Testing the correlations of four spins 1

Let Cᵢⱼ = ⟨Sᵢ·Sⱼ⟩, with ħ = 1. Does any state have these values?
  (a) C₁₂ = −0.4, C₁₃ = −1.8, C₁₄ = 0, C₂₃ = 0, C₂₄ = −1.3, C₃₄ = −0.6
  (b) C₁₂ = −0.8, C₁₃ = 0, C₁₄ = −1, C₂₃ = −1.5, C₂₄ = 0, C₃₄ = −0.8
  (c) C₁₂ = −0.6, C₁₃ = −0.6, C₁₄ = −0.4, C₂₃ = −0.8, C₂₄ = −0.6, C₃₄ = −0.6
  (d) C₁₂ = −1.3, C₁₃ = −0.4, C₁₄ = −0.4, C₂₃ = −0.4, C₂₄ = −0.3, C₃₄ = −1.3

(a) Each lies in a pair's range, [−2, 1]. The total spin S of a group fixes Σ Sᵢ·Sⱼ over its pairs at [S(S+1) − Σ s(s+1)]/2, and two groups with largest spins a ≥ b have a scalar product of at least −b(a + 1). So sums of C have floors, which the tables test on each group of sites.

For three sites, the sum over all pairs is at least (0 − 3·2)/2, at S = 0. The sum from each site in turn to the rest, such as C₁₂ + C₁₃, is at least (−1)·3.
sites | all pairs ≥ −3 | each site with the rest ≥ −3
1 2 3 | −2.2 | −2.2, −0.4, −1.8
1 2 4 | −1.7 | −0.4, −1.7, −1.3
1 3 4 | −2.4 | −1.8, −2.4, −0.6
2 3 4 | −1.9 | −1.3, −0.6, −1.9

For four sites, the sum over all pairs is at least (0 − 4·2)/2, at S = 0. The sum from each site in turn to the rest, such as C₁₂ + C₁₃ + C₁₄, is at least (−1)·4. The three ways of splitting them into two pairs give sums such as C₁₃ + C₁₄ + C₂₃ + C₂₄, of at least (−2)·3.
sites | all pairs ≥ −4 | each site with the rest ≥ −4 | two against two ≥ −6
1 2 3 4 | −4.1 | −2.2, −1.7, −2.4, −1.9 | −3.1, −1, −4.1

So no state has them: C₁₂ + C₁₃ + C₁₄ + C₂₃ + C₂₄ + C₃₄ = −0.4 − 1.8 − 1.3 − 0.6 = −4.1 is 2.5% beyond its floor.

(b) Each lies in a pair's range, [−2, 1].

sites | all pairs ≥ −3 | each site with the rest ≥ −3
1 2 3 | −2.3 | −0.8, −2.3, −1.5
1 2 4 | −1.8 | −1.8, −0.8, −1
1 3 4 | −1.8 | −1, −0.8, −1.8
2 3 4 | −2.3 | −1.5, −2.3, −0.8

sites | all pairs ≥ −4 | each site with the rest ≥ −4 | two against two ≥ −6
1 2 3 4 | −4.1 | −1.8, −2.3, −2.3, −1.8 | −2.5, −4.1, −1.6

So no state has them: C₁₂ + C₁₃ + C₁₄ + C₂₃ + C₂₄ + C₃₄ = −0.8 − 1 − 1.5 − 0.8 = −4.1 is 2.5% beyond its floor.

(c) Each lies in a pair's range, [−2, 1].

sites | all pairs ≥ −3 | each site with the rest ≥ −3
1 2 3 | −2 | −1.2, −1.4, −1.4
1 2 4 | −1.6 | −1, −1.2, −1
1 3 4 | −1.6 | −1, −1.2, −1
2 3 4 | −2 | −1.4, −1.4, −1.2

sites | all pairs ≥ −4 | each site with the rest ≥ −4 | two against two ≥ −6
1 2 3 4 | −3.6 | −1.6, −2, −2, −1.6 | −2.4, −2.4, −2.4

All pass, which alone proves nothing. They belong to the mixture of 40% (2,3)↓₁↑₄, 30% (1,3)(2,4) and 30% (1,2)(3,4), where (i,j) is a singlet and an arrow a fully polarized spin.

(d) Each lies in a pair's range, [−2, 1].

sites | all pairs ≥ −3 | each site with the rest ≥ −3
1 2 3 | −2.1 | −1.7, −1.7, −0.8
1 2 4 | −2 | −1.7, −1.6, −0.7
1 3 4 | −2.1 | −0.8, −1.7, −1.7
2 3 4 | −2 | −0.7, −1.7, −1.6

sites | all pairs ≥ −4 | each site with the rest ≥ −4 | two against two ≥ −6
1 2 3 4 | −4.1 | −2.1, −2, −2.1, −2 | −1.5, −3.4, −3.3

So no state has them: C₁₂ + C₁₃ + C₁₄ + C₂₃ + C₂₄ + C₃₄ = −1.3 − 0.4 − 0.4 − 0.4 − 0.3 − 1.3 = −4.1 is 2.5% beyond its floor.